A particle in a polyiamond of 28 triangles

▲A ·· ▲B ▼C ▲D ▼E ··
▼F ▲G ▼H ▲I ▼J ▲K ▼L
▲M ▼N ▲O ▼P ▲Q ▼R ▲S
▼T ▲U ▼V ▲W ▼X ▲Y ··
·· ▼Z ▲a ▼b ·· ·· ··

These equilateral triangles of side 1 are joined along their common edges. Bound the lowest eigenvalue λ₁ of the continuum −∇² with hard walls. Where is the particle?

Bounds are rounded outwards (lower ones down, upper ones up), and the tabulated levels μ are rounded down. Gaps come from the printed bounds.

The area is 7√3, so Faber–Krahn gives λ₁ ≥ 1.498. Along the three lattice directions, chord lengths ℓ are at most (5, 4, 4) in I, O and P; (4, 4, 4) in G, H, N and Q; (5, 4, 3) in J and V. Each chord costs at least π²/ℓ², |∇ψ|² is 2/3 of the three squared derivatives' sum, and no triangle, listed or not, has a smaller Σ1/ℓ² than the first, so λ₁ ≥ (2π²/3)(1/25 + 1/16 + 1/16) ≥ 1.085.

Crouzeix–Raviart functions are linear on each triangle and match only at edge midpoints. Their lowest level μ obeys μu = 16u − 4s, where s sums u over the other edges of an edge's two triangles. By Collatz–Wielandt, the largest s/u for any positive u on the 33 inner edges bounds μ from below:

edge | u | s | s/u ≤
AF | 10 | 35 | 3.500
BC | 19 | 42 + 25 = 67 | 3.527
BH | 42 | 19 + 58 + 74 = 151 | 3.596
CD | 25 | 19 + 21 + 50 = 90 | 3.600
DE | 21 | 25 + 50 = 75 | 3.572
DJ | 50 | 25 + 21 + 76 + 58 = 180 | 3.600
FG | 35 | 10 + 58 + 58 = 126 | 3.600
GH | 58 | 42 + 35 + 58 + 74 = 209 | 3.604
GN | 58 | 35 + 58 + 42 + 74 = 209 | 3.604
HI | 74 | 42 + 58 + 76 + 91 = 267 | 3.609
IJ | 76 | 50 + 74 + 91 + 58 = 273 | 3.593
IP | 91 | 74 + 76 + 91 + 87 = 328 | 3.605
JK | 58 | 50 + 76 + 31 + 52 = 209 | 3.604
KL | 31 | 58 + 52 = 110 | 3.549
KR | 52 | 58 + 31 + 66 + 33 = 188 | 3.616
MN | 42 | 58 + 20 + 74 = 152 | 3.620
MT | 20 | 42 + 28 = 70 | 3.500
NO | 74 | 58 + 42 + 91 + 77 = 268 | 3.622
OP | 91 | 91 + 74 + 77 + 87 = 329 | 3.616
OV | 77 | 74 + 91 + 53 + 61 = 279 | 3.624
PQ | 87 | 91 + 91 + 66 + 67 = 315 | 3.621
QR | 66 | 52 + 87 + 67 + 33 = 239 | 3.622
QX | 67 | 87 + 66 + 55 + 34 = 242 | 3.612
RS | 33 | 52 + 66 = 118 | 3.576
TU | 28 | 20 + 53 + 26 = 99 | 3.536
UV | 53 | 77 + 28 + 26 + 61 = 192 | 3.623
UZ | 26 | 28 + 53 + 11 = 92 | 3.539
VW | 61 | 77 + 53 + 55 + 36 = 221 | 3.623
WX | 55 | 67 + 61 + 36 + 34 = 198 | 3.600
Wb | 36 | 61 + 55 + 13 = 129 | 3.584
XY | 34 | 67 + 55 = 122 | 3.589
Za | 11 | 26 + 13 = 39 | 3.546
ab | 13 | 36 + 11 = 47 | 3.616

So μ ≥ 16 − 4×279/77 = 116/77, from OV. Liu's bound 1/λ₁ ≤ 1/μ + (0.1893h)² allows for what such functions miss on triangles of side h. With h = 1 it gives λ₁ ≥ 1.429. From above, take a continuous piecewise linear ψ with these values on the lattice with h = 1/2, where dots lie on the wall:

     ·       ·   ·   ·   ·   ·
   ·   ·   ·   4   5   2   ·
 ·   1   ·   8  10   8   ·   ·   ·
   ·   4  10  15  14   9   3   ·
     ·  11  17  19  15   8   ·
   ·   9  17  20  18  10   3   ·
 ·   5  13  18  17  11   ·   ·   ·
   ·   7  13  14  10   4   ·
     ·   6   9   7   ·   ·   ·
       ·   4   4   ·
         ·   ·   ·

With Σψ² = 4820 and Σψψ′ = 12688 over neighbouring pairs, λ₁ ≤ 32(14460 − 12688)/(14460 + 12688) ≤ 2.089. On finer meshes, the same two methods give:

h | edges | μ | lower | upper | gap/upper | time
1/2 | 150 | 1.773 | 1.745 | 2.079 | 16% | 9 ms
1/4 | 636 | 1.8519 | 1.844 | 1.965 | 6.2% | 20 ms
1/8 | 2616 | 1.882 | 1.880 | 1.927 | 2.4% | 40 ms
1/16 | 10608 | 1.8947 | 1.894 | 1.913 | 0.99% | 0.5 s (also bounding λ₂ to λ₅)

Given λ₂ ≥ 3.93 from the last mesh, Lehmann–Goerisch with 2737 quartic functions narrows this to 1.903102 ≤ λ₁ ≤ 1.903180.

From the largest down, the probabilities in the best trial state, and in brackets those of the Crouzeix–Raviart eigenvector at h = 1 (both uncertified), are P 14.4% (13.1%), O 12.9% (10.8%), I 10.8% (10.3%), V 8.6% (6.8%), Q 8.0% (8.9%), N 6.4% (5.8%), H 5.6% (5.6%), J 5.1% (6.0%), W 4.7% (4.4%), X 3.7% (4.7%), G 3.7% (4.2%), U 3.0% (2.3%) and the other 16 together 13.1% (17.1%).